Keeping one direction of a positive remainder for a quadratic-plus-quartic potential in three dimensions

(a) A particle in three dimensions has H = −∇² + V with V = 4r⁴ + 9r² (ħ²/2m = 1). E₀ is its lowest energy with angular momentum ℓ = 1. Compare V with a solvable potential, then improve that bound by the Cauchy–Schwarz inequality.
(b) As in (a), with ℓ = 2.

Bounds are rounded outwards (lower ones down, upper ones up). Percentages come from the rounded numbers as printed.

(a) Writing ψ = rYf(r), with Y a spherical harmonic, makes f a radial function in 5 dimensions, with ∇²f = f″ + 4f′/r and weight r⁴.

With the harmonic potential V₀ = 16r², H₀ has levels eₙ = 4(4n + 5). It has φ = e^(−2r²) at energy e₀ = 20 and a gap Δ = 16 above it. The remainder P = V − V₀ + 49/16 is nonnegative,
  V − V₀ + 49/16 = 4r⁴ − 7r² + 49/16 = 4(r² − 7/8)² ≥ 0
and dropping it gives E₀ ≥ 20 − 49/16 = 271/16.

Keep instead P ≥ |Pφ⟩⟨Pφ|/⟨P⟩ and H₀ ≥ e₀ + Δ(1 − |φ⟩⟨φ|). Their sum exceeds e₀ by at least the lower eigenvalue δ of a 2 × 2 matrix on the span of φ and Pφ, with trace Δ + ⟨P²⟩/⟨P⟩ and determinant Δ⟨P⟩. Averaging over the normalized φ², ⟨rⁿ⁺²⟩/⟨rⁿ⟩ = (n + 5)/8, so ⟨r²⟩ = 5/8, ⟨r⁴⟩ = 35/64, ⟨r⁶⟩ = 315/512 and ⟨r⁸⟩ = 3465/4096. Then
  ⟨P⟩ = ⟨4r⁴ − 7r² + 49/16⟩ = 35/16 − 35/8 + 49/16 = 7/8
  ⟨P²⟩ = ⟨16r⁸ − 56r⁶ + 147r⁴/2 − 343r²/8 + 2401/256⟩ = 3465/256 − 2205/64 + 5145/128 − 1715/64 + 2401/256 = 119/64
  trace = 16 + (119/64)/(7/8) = 145/8 and determinant = 14
so E₀ ≥ 271/16 + δ = 271/16 + 145/16 − √((145/16)² − 14) = 26 − √17441/16 > 17.7459. From above, φ itself gives E₀ ≤ 271/16 + 7/8 = 285/16 = 17.8125.

Take f = (1 + 5r²/6)φ with φ = e^(−5r²/2), so that f′/φ = −25r³/6 − 10r/3. Averaging over the normalized φ², ⟨rⁿ⁺²⟩/⟨rⁿ⟩ = (n + 5)/10, so ⟨r²⟩ = 1/2, ⟨r⁴⟩ = 7/20, ⟨r⁶⟩ = 63/200 and ⟨r⁸⟩ = 693/2000. Then
  norm = ⟨25r⁴/36 + 5r²/3 + 1⟩ = 35/144 + 5/6 + 1 = 299/144
  kinetic = ⟨625r⁶/36 + 250r⁴/9 + 100r²/9⟩ = 175/32 + 175/18 + 50/9 = 5975/288
  potential = ⟨25r⁸/9 + 155r⁶/12 + 19r⁴ + 9r²⟩ = 77/80 + 651/160 + 133/20 + 9/2 = 2589/160
and E₀ ≤ (5975/288 + 2589/160)/(299/144) = 1156/65 < 17.7847.

So 17.7459 ≤ E₀ ≤ 17.7847, a gap of 0.22% of the height above the bottom of the well. Numerically (uncertified) E₀ ≈ 17.78313. On the same scale the lower bounds 16.9375 and 17.7459 miss it by 4.8% and 0.21%, and the upper bounds 17.8125 and 17.7847 by 0.17% and 0.0088%. The projection recovers 96% of what dropping P lost.

(b) Writing ψ = r²Yf(r), with Y a spherical harmonic, makes f a radial function in 7 dimensions, with ∇²f = f″ + 6f′/r and weight r⁶.

With the harmonic potential V₀ = 81r²/4, H₀ has levels eₙ = (9/2)(4n + 7). It has φ = e^(−9r²/4) at energy e₀ = 63/2 and a gap Δ = 18 above it. The remainder P = V − V₀ + 95/12 is nonnegative,
  V − V₀ + 95/12 = 4r⁴ − 45r²/4 + 95/12 = 4(r² − 45/32)² + 5/768 ≥ 0
and dropping it gives E₀ ≥ 63/2 − 95/12 = 283/12.

Averaging over the normalized φ², ⟨rⁿ⁺²⟩/⟨rⁿ⟩ = (n + 7)/9, so ⟨r²⟩ = 7/9, ⟨r⁴⟩ = 7/9, ⟨r⁶⟩ = 77/81 and ⟨r⁸⟩ = 1001/729. Then
  ⟨P⟩ = ⟨4r⁴ − 45r²/4 + 95/12⟩ = 28/9 − 35/4 + 95/12 = 41/18
  ⟨P²⟩ = ⟨16r⁸ − 90r⁶ + 9115r⁴/48 − 1425r²/8 + 9025/144⟩ = 16016/729 − 770/9 + 63805/432 − 3325/24 + 9025/144 = 48073/5832
  trace = 18 + (48073/5832)/(41/18) = 287185/13284 and determinant = 41
so E₀ ≥ 283/12 + δ = 283/12 + 287185/26568 − √((287185/26568)² − 41) > 25.6839. From above, φ itself gives E₀ ≤ 283/12 + 41/18 = 931/36 < 25.8612.

Take f = (1 + 2r²/3)φ with φ = e^(−5r²/2), so that f′/φ = −10r³/3 − 11r/3. Averaging over the normalized φ², ⟨rⁿ⁺²⟩/⟨rⁿ⟩ = (n + 7)/10, so ⟨r²⟩ = 7/10, ⟨r⁴⟩ = 63/100, ⟨r⁶⟩ = 693/1000 and ⟨r⁸⟩ = 9009/10000. Then
  norm = ⟨4r⁴/9 + 4r²/3 + 1⟩ = 7/25 + 14/15 + 1 = 166/75
  kinetic = ⟨100r⁶/9 + 220r⁴/9 + 121r²/9⟩ = 77/10 + 77/5 + 847/90 = 1463/45
  potential = ⟨16r⁸/9 + 28r⁶/3 + 16r⁴ + 9r²⟩ = 1001/625 + 1617/250 + 252/25 + 63/10 = 15281/625
and E₀ ≤ (1463/45 + 15281/625)/(166/75) = 160202/6225 < 25.7353.

So 25.6839 ≤ E₀ ≤ 25.7353, a gap of 0.20% of the height above the bottom of the well. Numerically (uncertified) E₀ ≈ 25.72972. On the same scale the lower bounds 23.5833 and 25.6839 miss it by 8.3% and 0.18%, and the upper bounds 25.8612 and 25.7353 by 0.51% and 0.022%. The projection recovers 98% of what dropping P lost.